Casimir inequalities for the spin-(½, ½, 2, ½, ½) Heisenberg chain of bow ties

Each cell n ∈ ℤ has spins aₙ, bₙ, cₙ, dₙ and fₙ of lengths ½, ½, 2, ½ and ½ (ħ = 1), and

H = Σₙ [2 (aₙ·cₙ + bₙ·cₙ + cₙ·dₙ + cₙ·fₙ + aₙ·bₙ + dₙ·fₙ) + dₙ·aₙ₊₁ + fₙ·bₙ₊₁].

Bound the ground-state energy per cell, e, in exact rationals by adding angular momenta.

Bounds and percentage ranges are rounded outwards (lower ends down, upper ends up). The gap and percentages come from the printed bounds.

Averaged over n, let x = ⟨aₙ·cₙ + bₙ·cₙ + cₙ·dₙ + cₙ·fₙ⟩/4, y = ⟨aₙ·bₙ + dₙ·fₙ⟩/2 and z = ⟨dₙ·aₙ₊₁ + fₙ·bₙ₊₁⟩/2, so that e = 8x + 4y + 2z. A block here is two groups of spins, with one coupling inside each and one between them. The pairs in a group of total length A add up to [A(A + 1) − Σs(s + 1)]/2, and groups of lengths A ≥ B have a scalar product in [−B(A + 1), AB]. A block's lowest level, averaged over its images under the lattice's symmetries, is a linear inequality on the means, and a linear program combines these.

Single bonds give x ≥ −3/2, y ≥ −3/4 and z ≥ −3/4, so e ≥ −12 − 3 − 3/2 = −33/2 = −16.5.

Blocks of three spins:
- With a₁ + b₁ of length 0 or 1, c₁·(a₁ + b₁) + 3 a₁·b₁ is at least 0 − 9/4 = −9/4 or −3 + 3/4 = −9/4, so 2x + 3y ≥ −9/4 (the last optimum had −21/4).
- d₁·(c₁ + a₂) ≥ −½×(5/2 + 1), so x + z ≥ −7/4 (was −9/4).
Then e = (10/3)x + (4/3)(2x + 3y) + 2(x + z) ≥ −5 − 3 − 7/2 = −23/2 = −11.5. An optimal point is x = −3/2, y = 1/4, z = −1/4. Such blocks of four, five or six gain nothing in x, y and z alone.

All two-group blocks of up to six among seven consecutive spins (ordered a₁, b₁, c₁, d₁, f₁, a₂, …), with 12 unknowns, stay at −23/2.

From above, take products of blocks in which two groups at full length are coupled to their least total spin. The projection theorem gives the moments, and a bond between blocks has their product. Periods of 1 and 2 cells were searched.
- Single spins, repeated every two cells: point a₁, b₁, d₁, f₁, c₂ up and c₁, a₂, b₂, d₂, f₂ down. Then x = −1, y = 1/4 and z = −1/4, so e ≤ −15/2 = −7.5.
- Pairs, repeated every two cells: couple c₁ with f₁ to total spin 3/2, pointing down, so that ⟨c₁·f₁⟩ = −3/2, ⟨cᶻ₁⟩ = −9/5 and ⟨fᶻ₁⟩ = 3/10; likewise c₂ with b₂, pointing up; point a₁, b₁, d₁ up and a₂, d₂, f₂ down. Then x = (−6×9/10 − 2×3/2)/8 = −21/20, y = (2×1/4 + 2×3/20)/4 = 1/5 and z = (−3×1/4 − 9/100)/4 = −21/100, so e ≤ −401/50 = −8.02.
- Up to five spins, repeated every cell: couple a₁ + b₁ + d₁ + f₁ (spin 2) with c₁ to a singlet, so that, for example, ⟨a₁·c₁⟩ = −3/2. Then x = −3/2, y = 1/4 and z = 0, so e ≤ −11.

Numerically, locally translation-invariant density matrices on 9 spins certify e ≥ −11.117 (0.6 s for the best cluster tried), and a matrix-product state of bond dimension 32 certifies e ≤ −11.081 (1 s). The gap between the rational bounds −23/2 and −11 is 0.500, about 4.5% of |e| ≈ 11.081. By the numerical bounds, the rational lower bound's own error is 76 to 84% of that gap.

The matrix-product state has x = −1.488, y = 0.248 and z = −0.085 (uncertified). Its excess over −23/2 is the sum of each inequality's slack times its multiplier:

inequality | slack | multiplier | product
x ≥ −3/2 | 0.012 | 10/3 | 0.040
2x + 3y ≥ −9/4 | 0.018 | 4/3 | 0.024
x + z ≥ −7/4 | 0.177 | 2 | 0.354

These products, from the rounded means, add up to 0.418.

With coupling J on the z bonds, e = 8x + 4y + 2Jz. The inequalities above give:

J | optimal x, y, z | e ≥
0 to 8/3 | −3/2, 1/4, −1/4 | −11 − (1/2)J
8/3 to 8 | −1, −1/12, −3/4 | −25/3 − (3/2)J